Sum-rule bounds on the π polarizability of uracil

Uracil, C₄H₄N₂O₂, is the planar ring NH–C(O)–NH–C(O)–CH–CH, numbered 1 to 6 in that order, with O7 on C2 and O8 on C4. The ring atoms lie on a circle in the yz plane, with z pointing from its centre to N1 and numbers increasing from +z towards +y, and outside bonds are radial. It has N1–C2 = 1.39, C2–N3 = 1.39, N3–C4 = 1.40, C4–C5 = 1.47, C5–C6 = 1.36, C6–N1 = 1.37, C2–O7 = 1.22, C4–O8 = 1.22, N–H = 1.01 and C–H = 1.09 Å. Ĥ is the Coulomb Hamiltonian of 10 π electrons (48 more are frozen) in 8 orbitals: π₁² π₂² π₃² π₄² π₅² of Hartree–Fock (RHF) in cc-pVDZ, and the 3 virtual π combinations closest to the STO-3G space. Its rounded integrals define a finite-basis problem, not the continuum one. Energies are in Eh, with totals counted from E(RHF) = −412.495 Eh. The Fock levels are π₁ −0.660 (25% on C2), π₂ −0.562 (30% on O8), π₃ −0.518 (25% on O7), π₄ −0.424 (44% on N3), π₅ −0.358 (44% on C5), π₆ 0.184 (41% on C6), π₇ 0.247 (48% on C2) and π₈ 0.386 (28% on C4). Percentages are uncertified weights of orbitals on atoms and, below, of vectors in excitations i → a of the RHF determinant (only the largest are listed).

ψ is the lowest of 1176 ¹A′ states (in Cs). An excited state n, at ω above it, has strength s = |⟨n|Z|ψ⟩|², where Z sums the electrons' coordinates. Bound α_zz = 2Σs/ω, and likewise α_yy, in atomic units, from the sums m_k = Σsωᵏ, which are expectation values in ψ, and a sharp floor under ω. Bounds are rounded outwards. Widths are taken from the printed bounds; other table entries, intermediate steps and diagnostics use unrounded values.

Z takes ψ into 1175 excited ¹A′ states, as 46% π₅ → π₆, 29% π₄ → π₇ and 5.9% π₄ → π₆. The lowest (78% π₅ → π₆) has ω ≥ Δ = 0.317. Both ψ and Δ come from an untimed diagonalization, and are then verified. The sums are m₀ = 6.46104, m₁ = 2.59611, m₂ = 1.10152 and m₃ = 0.507552. Putting every ω at Δ gives Unsöld's α_zz ≤ 2m₀/Δ = 12.922/0.317 ≈ 40.8. The mean is a₁ = m₁/m₀ = 0.40181, so by convexity α_zz ≥ 12.922/0.40181 ≈ 32.1. With the variance b₁² = m₂/m₀ − a₁² ≈ 0.00903, the worst case is a 2×2 matrix with elements a₁, b₁ and a* that has one level at Δ. That needs a* = 0.317 + 0.00903/(0.40181 − 0.317) ≈ 0.4235, so α_zz ≤ 12.922/(0.40181 − 0.00903/0.4235) ≈ 34.0. From m₃ the true element is a₂ ≈ 0.7108, and 12.922/(0.40181 − 0.00903/0.7108) ≈ 33.2 is a lower bound again. In general the sums through m_2k fix k Lanczos steps, and α_zz = 2m₀/(a₁ − b₁²/(a₂ − b₂²/…)). As the derivatives of 1/ω alternate in sign, this is too low when cut off after a_k (Gauss), and too high when closed by the a* that puts a pole at Δ (Radau):
k | a_k | b_k | a* | α_zz ≥ | ≤ | width/middle
1 | 0.4018 | 0.09505 | 0.4235 | 32.1 | 34.0 | 5.7%
2 | 0.7108 | 0.3265 | 0.6880 | 33.21 | 33.52 | 0.93%
3 | 1.028 | 0.3655 | 0.7096 | 33.396 | 33.448 | 0.16%
4 | 1.071 | 0.4656 | 0.9175 | 33.427 | 33.439 | 0.036%
5 | 1.362 | 0.6115 | 1.159 | 33.4339 | 33.4366 | 0.0081%

The 5 steps take 3 ms. At k = 2, Gauss puts the rounded strengths 5.982 at 0.375 and 0.479 at 0.738, and Radau 2.678 at 0.317, 3.707 at 0.450 and 0.076 at 1.034. The uncertified spectrum's main lines are 1.71 at 0.317 (78% π₅ → π₆), 0.526 at 0.354 (59% π₄ → π₆) and 2.59 at 0.401 (76% π₄ → π₇). Radau's pole at Δ gives 50% of its bound, and the real level 32% of α_zz. The upper side has 26% of the unrounded slack. The oscillator strengths sum to 2m₁ = 5.19, against 10 active electrons.

Y takes ψ into 1175 excited ¹A′ states, as 32% π₅ → π₇, 19% π₄ → π₇ and 16% π₃ → π₆. The lowest (78% π₅ → π₆) has ω ≥ Δ = 0.317. Here m₀ = 3.758, so α_yy ≤ 7.516/0.317 ≈ 23.8, and then:
k | a_k | b_k | a* | α_yy ≥ | ≤ | width/middle
1 | 0.4337 | 0.08912 | 0.3851 | 17.33 | 18.20 | 4.9%
2 | 0.8246 | 0.3722 | 0.6322 | 17.72 | 17.88 | 0.90%
3 | 1.046 | 0.3741 | 0.6550 | 17.801 | 17.827 | 0.15%

By each table's last row, the difference α_zz − α_yy lies in [15.6069, 15.6356], and its sign is settled at k = 1. At a frequency ν < 0.317, 2/ω becomes 1/(ω − ν) + 1/(ω + ν). At k = 5, the ν² coefficient of α_zz lies in [243.21, 243.68], and α_zz(ν) in:
ν | k = 1 | k = 2 | k = 5
0.095 | [34.0, 36.7] | [35.42, 35.96] | [35.7973, 35.8062]
0.19 | [41.4, 48.6] | [44.3, 46.6] | [45.78, 45.90]
0.29 | [67.1, 155.9] | [80.9, 132.0] | [103, 117]